A moment bootstrap for the ionic Hubbard model on the square lattice at n = 1

Spin-½ electrons move on an infinite two-dimensional lattice with sites A and B in each cell. Each cell's bonds, with the far end's cell offset in brackets, are A–B, B–A(1,0), B–A(0,1), B–A(1,1). Each site has four bonds.

  H = −Σ_bonds t T_ij + Σ_sites [(U/2) q_i² + ε q_i],

with T_ij = Σ_σ (c†_iσ c_jσ + h.c.) and q_i = n_i − 1. Here t = 1 and U = 8; ε = −1 on A; ε = 1 on B. There is n = 1 electron per site, and e is the ground-state energy per site. Which families of operators raise the lower bound on e most?

Bounds on e are rounded outwards (lower ones down, upper ones up). Gaps and percentages come from the rounded bounds.

For any operators O_a, the matrix ⟨O_a† O_b⟩ is positive semidefinite. The expectation values (moments) of a ground state averaged over the symmetries of H, particle–hole included, obey this. So the least energy of all symmetric moments that do, and that have the given density, is a lower bound, which a sum of squares certifies. Sites are named by position, so B10 is site B of cell (1,0). The equations of motion
  [c↑(A11), H] = −[c↑(B00) + c↑(B01) + c↑(B10) + c↑(A11) + c↑(B11)] + 8(n↓(A11) − ½) c↑(A11),
  [c↑(B00), H] = −[c↑(A00) + c↑(A01) + c↑(A10) + c↑(A11)] + c↑(B00) + 8(n↓(B00) − ½) c↑(B00)
suggest which O to try.

Positive density matrices on single bonds, kept throughout, give e ≥ −2.5151. At that optimum the amplitudes g = ⟨c†_i↑ c_j↑⟩ around site A have Σg² = 4 × 0.4476² ≈ 0.801, above Pauli's limit ⟨n↑⟩(1 − ⟨n↑⟩) = 0.543 × 0.457 ≈ 0.248. Operators are taken from windows: those of radius 0 to 2, counted in bonds, around the sites A00 B00 A01 hold 3, 10 and 21 sites. Taking as O every c_i and c†_i in the largest window gives −1.5270. That optimum has Σg² = 4 × 0.2134² ≈ 0.182. The site is empty, spin up, spin down or doubly occupied with probabilities 0.0141, 0.4747, 0.4747 and 0.0365, for which Cauchy–Schwarz allows 0.4747(√0.0141 + √0.0365)² ≈ 0.046, so no state has these moments. Adding b_iσ = (2n_i,−σ − 1)c_iσ gives −0.7620. With windows of radius 0, 1 and 2 this bound is −1.5034, −0.7831 and −0.7620.

Upper bounds come from trial states. Uncorrelated sites, filled at random so as to minimize just the on-site terms, have energy 0. A Hartree–Fock state (local spins up to 0.44, hardly any net spin) gives e ≤ −0.4846. Separate strips holding 7/8 of the bonds, in matrix-product states of bond dimension 120, give e ≤ −0.4852. A gap is the distance from a lower bound to −0.4852, relative to the energy 0.4852 gained over the uncorrelated sites.

Each round now tries every remaining family and keeps the best. One-site operators fill the window of radius 2, and the others that of radius 1, which has 12 bonds. Here a pair i, j is a bond; a triple i, j, k is any three connected sites; l is two bonds from i; S is the spin. Adjoints and all spin components are included. The 4-site ρ is the density matrix of the sites B00 A01 B01 A11. A ground state also has ⟨[H, O]⟩ = 0, which is tried for number-conserving O of low degree whose equation needs no new moments. Each entry is the rise of the rounded lower bound, in percent of the distance 0.2768 from −0.7620 to the upper bound, and 0 stands for anything under 0.05.
family | new moments at first | round 1 | round 2 | round 3 | round 4 | round 5 | round 6
{n_i, n_i², S_i, c†_i c_j} | 132 | 0 | 0 | 0.1 | 0.1 | 0.1 | 0.1
{c_i c_i, c_i c_j} | 48 | 0 | 0 | 0 | 0 | 0.4 | 0.1
q_i c_j | 87 | 8.6 | 0.3 | 0.3 | kept | kept | kept
S_i c_j | 113 | 38.3 | kept | kept | kept | kept | kept
c†_i c_j c_j | 87 | 1.2 | 0.2 | 0.2 | 0.9 | kept | kept
S_i S_j | 30 | 0 | 0 | 0 | 0 | 0 | 0
{c†_i b_j, b†_i b_j} | 243 | 0 | 0 | 0 | 0 | 0 | 0
c_i c_j c_k | 233 | 0 | 0 | 0 | 0 | 0 | 0
S_i c_l | 203 | 15.1 | 8.1 | kept | kept | kept | kept
4-site ρ | 162 | 0 | 1.6 | 0.1 | 0.1 | 0.3 | 0.3
⟨[H, O]⟩ = 0 | 0 | 0 | 0 | 0 | 0 | 1.5 | kept
Once S_i c_j is in, the gain from 4-site ρ grows from 0% to 1.6%. Once c†_i c_j c_j is in, the gain from ⟨[H, O]⟩ = 0 grows from 0% to 1.5%. Most of what q_i c_j offered in round 1 is also supplied by S_i c_j.

In the ladder each row adds to those above it. The last columns are some uncertified means at one optimum. Sums and limits use their unrounded values.
added | moments | largest matrix | seconds for this solve alone | lower bound | gap | q_i² on A | q_i on A | q_i² on B | T_ij | S_i·S_j | Σg² | its Cauchy–Schwarz limit
bonds only | 10 | 4 | <0.1 | −2.5151 | 418% | 0.288 | 0.086 | 0.288 | 1.791 | −0.534 | 0.801 | 0.200
c_i | 23 | 21 | <0.1 | −1.5270 | 215% | 0.051 | 0.022 | 0.051 | 0.853 | −0.712 | 0.182 | 0.046
b_i | 49 | 42 | <0.1 | −0.7620 | 57% | 0.126 | 0.055 | 0.126 | 0.605 | −0.449 | 0.092 | 0.105
S_i c_j | 162 | 66 | 0.2 | −0.6559 | 35% | 0.139 | 0.052 | 0.139 | 0.580 | −0.280 | 0.084 | 0.115
S_i c_l | 468 | 100 | 1 | −0.6336 | 31% | 0.138 | 0.052 | 0.138 | 0.566 | −0.255 | 0.080 | 0.114
q_i c_j | 657 | 124 | 2 | −0.6327 | 30% | 0.137 | 0.052 | 0.137 | 0.565 | −0.255 | 0.080 | 0.114
c†_i c_j c_j | 883 | 148 | 4 | −0.6301 | 30% | 0.137 | 0.052 | 0.137 | 0.564 | −0.257 | 0.079 | 0.114
⟨[H, O]⟩ = 0 | 883 | 148 | 4 | −0.6259 | 29% | 0.141 | 0.054 | 0.141 | 0.567 | −0.258 | 0.080 | 0.116
4-site ρ | 1007 | 148 | 5 | −0.6251 | 29% | 0.140 | 0.054 | 0.140 | 0.566 | −0.259 | 0.080 | 0.116
all the others at once | 1863 | 151 | 12 | −0.6231 | 28% | 0.140 | 0.054 | 0.140 | 0.565 | −0.256 | 0.080 | 0.116
A spin with four neighbours has Σ_j S_i·S_j ≥ −1.5. In the row 'b_i', site A holds a spin with probability 0.874, which allows −1.311, yet the sum is −1.798. The later rows respect this to 0.01 at that site.

From the bound −0.6251 after round 6, leaving out c_i costs 0.1900; b_i costs 0.1770; S_i c_j costs 0.0677; S_i c_l costs 0.0140; c†_i c_j c_j costs 0.0072; q_i c_j costs 0.0069; ⟨[H, O]⟩ = 0 costs 0.0042; 4-site ρ costs 0.0008.

The gap 0.1379 of the best bound splits among the terms of H by the difference of their uncertified means:
term | coefficient per site | mean in the bound | in the best trial state | part of the gap
q_i² on A | 2 | 0.1405 | 0.1046 | −0.072
q_i on A | −0.5 | 0.0543 | 0.0388 | 0.008
q_i² on B | 2 | 0.1405 | 0.1046 | −0.072
q_i on B | 0.5 | −0.0543 | −0.0388 | 0.008
T_ij | −2 | 0.5653 | 0.4324 | 0.266

Result: −0.6231 ≤ e ≤ −0.4852, a gap of 28%.